Density-matrix conditions for a 10-site piece of the triangular lattice in the attractive Hubbard model

The sites, with one orbital each, lie on a triangular grid:

   1       2
 3   4   5   6
   7       8
     9  10

The 14 nearest-neighbour bonds are 3–4–5–6, 9–10, 1–3, 1–4, 2–5, 2–6, 3–7, 4–7, 5–8, 6–8, 7–9 and 8–10. The Hamiltonian is H = −t Σ hᵢⱼ + U Σ nᵢ↑nᵢ↓, where hᵢⱼ = Σσ (c†ᵢσ cⱼσ + h.c.) hops along a bond. Here t = −1 and U = −4, so energies are in units of |t|.

We bound E₀, the lowest energy of this finite lattice model with 10 electrons and any spin, by minimizing ⟨H⟩ under conditions that every two-electron density matrix obeys. The dual solutions are verified in interval arithmetic.

Bounds are rounded outwards (lower ones down, upper ones up, after a tiny safety margin that can shift even round values). Gaps, gains and their percentages come from the printed numbers.

The one-electron levels are −2.208, −1.606, −1.537, −1, −0.520, −0.285, 0.373, 1.388, 2.372 and 3.023, so 10 free electrons close a shell below a gap of 0.235. The best determinant found gives E₀ ≤ −25.629 and a Lanczos vector of spin 0 over 63,504 determinants gives E₀ ≤ −27.027, a correlation energy of 1.398.

Averaged over spin rotations and the symmetry (1↔2, 3↔6, 4↔5, 7↔8, 9↔10), the one- and two-electron density matrices have 1355 distinct entries, which fix ⟨H⟩ and are tied by ⟨Σnᵢ⟩ = 10 and ⟨c†c(Σnᵢ − 10)⟩ = 0. Condition D asks for ⟨A†A⟩ ≥ 0 for every combination A of products cc, which gives blocks of 55 singlet and 45 triplet pairs. Alone, it lets all 45 electron pairs take the ground state of two electrons with the one-body terms divided by 9. That energy is at least −4.0375 for a singlet and −0.4239 for a triplet, so E₀ ≥ 45×(−4.0375) = −181.6875. This puts 3.43 electrons in one orbital.

Q does the same for c†c†, and G for c†c less a constant, with 100 charge and 100 spin operators. T1 and T2 ask for ⟨A†A + AA†⟩ ≥ 0 with A made of ccc or of c†cc, in which three-electron terms cancel. Here their terms lie on at most two sites or on one of the 20 connected triples. Symmetry splits the blocks further.

conditions | largest block | seconds | E₀ ≥ | gap/correlation energy
DQ | 30 | 0.9 | −180.001 | 10942%
DG | 50 | 3.5 | −27.554 | 38%
DQG | 50 | 4.1 | −27.499 | 34%
DQG + T1 | 65 | 4.4 | −27.441 | 30%
DQG + T2 terms within a bond | 50 | 4.6 | −27.498 | 34%
DQG + T2 terms on any two sites | 140 | 7.1 | −27.338 | 22%
DQG + T1 + T2 | 200 | 16 | −27.212 | 13%

The optima found violate the missing conditions by these lowest eigenvalues, for A with a unit vector of coefficients over distinct products of spin orbitals.

optimum | Q (singlet, triplet) | G (charge, spin) | T1 (spin ½, 3/2) | T2 (spin ½, 3/2)
D | −2.1, −2.1 | −12, −14 | −2.6, −2.5 | −14, −14
DQ | imposed | ≈ 0, −4.0 | −0.50, −0.50 | −4.0, −4.0
DG | −0.077, −0.029 | imposed | −0.054, −0.019 | −0.055, −0.038
DQG | imposed | imposed | −0.037, −0.013 | −0.043, −0.029
DQG + T1 | imposed | imposed | imposed | −0.037, −0.024

A most violated T2 operator at the DQG optimum has 1%, 79% and 20% of its weight on one, two and three sites. Of the 0.287 that T1 and T2 gain together, T1 alone brings 20% and T2 within bonds 0.3%. Taking one block out of DQG lowers its unrounded bound by 152.502 for G's spin block, 0.117 for D's singlets, 0.071 for G's charge block, 0.036 for Q's singlets, 0.006 for D's triplets and 0.002 for Q's triplets. Some of the uncertified optimal moments compare with the symmetry-averaged trial state's as follows.

moment | DQ | DQG | all five | trial state
⟨n₁⟩ | 1.000 | 0.686 | 0.661 | 0.595
⟨n₃⟩ | 1.000 | 1.366 | 1.397 | 1.448
⟨n₄⟩ | 1.000 | 1.189 | 1.227 | 1.287
⟨n₇⟩ | 1.000 | 0.870 | 0.841 | 0.786
⟨n₉⟩ | 1.000 | 0.889 | 0.874 | 0.885
⟨n₁↑n₁↓⟩ | 4.500 | 0.270 | 0.250 | 0.213
⟨n₃↑n₃↓⟩ | 4.500 | 0.588 | 0.594 | 0.614
⟨n₄↑n₄↓⟩ | 4.500 | 0.483 | 0.489 | 0.513
⟨n₇↑n₇↓⟩ | 4.500 | 0.333 | 0.308 | 0.276
⟨n₉↑n₉↓⟩ | 4.500 | 0.350 | 0.337 | 0.341
⟨h₁₃⟩ | 0.000 | −0.854 | −0.851 | −0.860
⟨h₁₄⟩ | 0.000 | −0.685 | −0.706 | −0.723
⟨h₃₄⟩ | 0.000 | −0.815 | −0.848 | −0.871
⟨h₃₇⟩ | 0.000 | −0.738 | −0.732 | −0.733
⟨h₄₅⟩ | 0.000 | −0.706 | −0.667 | −0.566
⟨S₁·S₃⟩ | 0.000 | −0.047 | −0.050 | −0.055
⟨S₁·S₄⟩ | 0.000 | −0.036 | −0.040 | −0.045
⟨S₃·S₄⟩ | 0.000 | −0.042 | −0.049 | −0.056
⟨S₃·S₇⟩ | 0.000 | −0.036 | −0.040 | −0.044
natural occupation 4 | 1.000 | 1.636 | 1.612 | 1.675
natural occupation 5 | 1.000 | 1.515 | 1.587 | 1.635
natural occupation 6 | 1.000 | 0.621 | 0.574 | 0.482
natural occupation 7 | 1.000 | 0.268 | 0.282 | 0.253

As the electron number N varies, the first three rungs give these lower bounds.

N | best determinant | trial spin | E₀ ≤ | DQ | DG | DQG | last gap/correlation energy
6 | −16.083 | 0 | −17.173 | −61.630 | −17.409 | −17.406 | 21%
7 | −17.772 | 1/2 | −18.861 | −85.568 | −20.100 | −20.080 | 112%
8 | −20.889 | 0 | −22.221 | −113.497 | −22.675 | −22.648 | 32%
9 | −22.641 | 1/2 | −23.841 | −145.288 | −25.176 | −25.128 | 107%
10 | −25.629 | 0 | −27.027 | −180.001 | −27.554 | −27.499 | 34%
11 | −27.071 | 1/2 | −28.468 | −149.054 | −29.797 | −29.713 | 89%
12 | −30.046 | 0 | −31.366 | −121.492 | −31.903 | −31.775 | 31%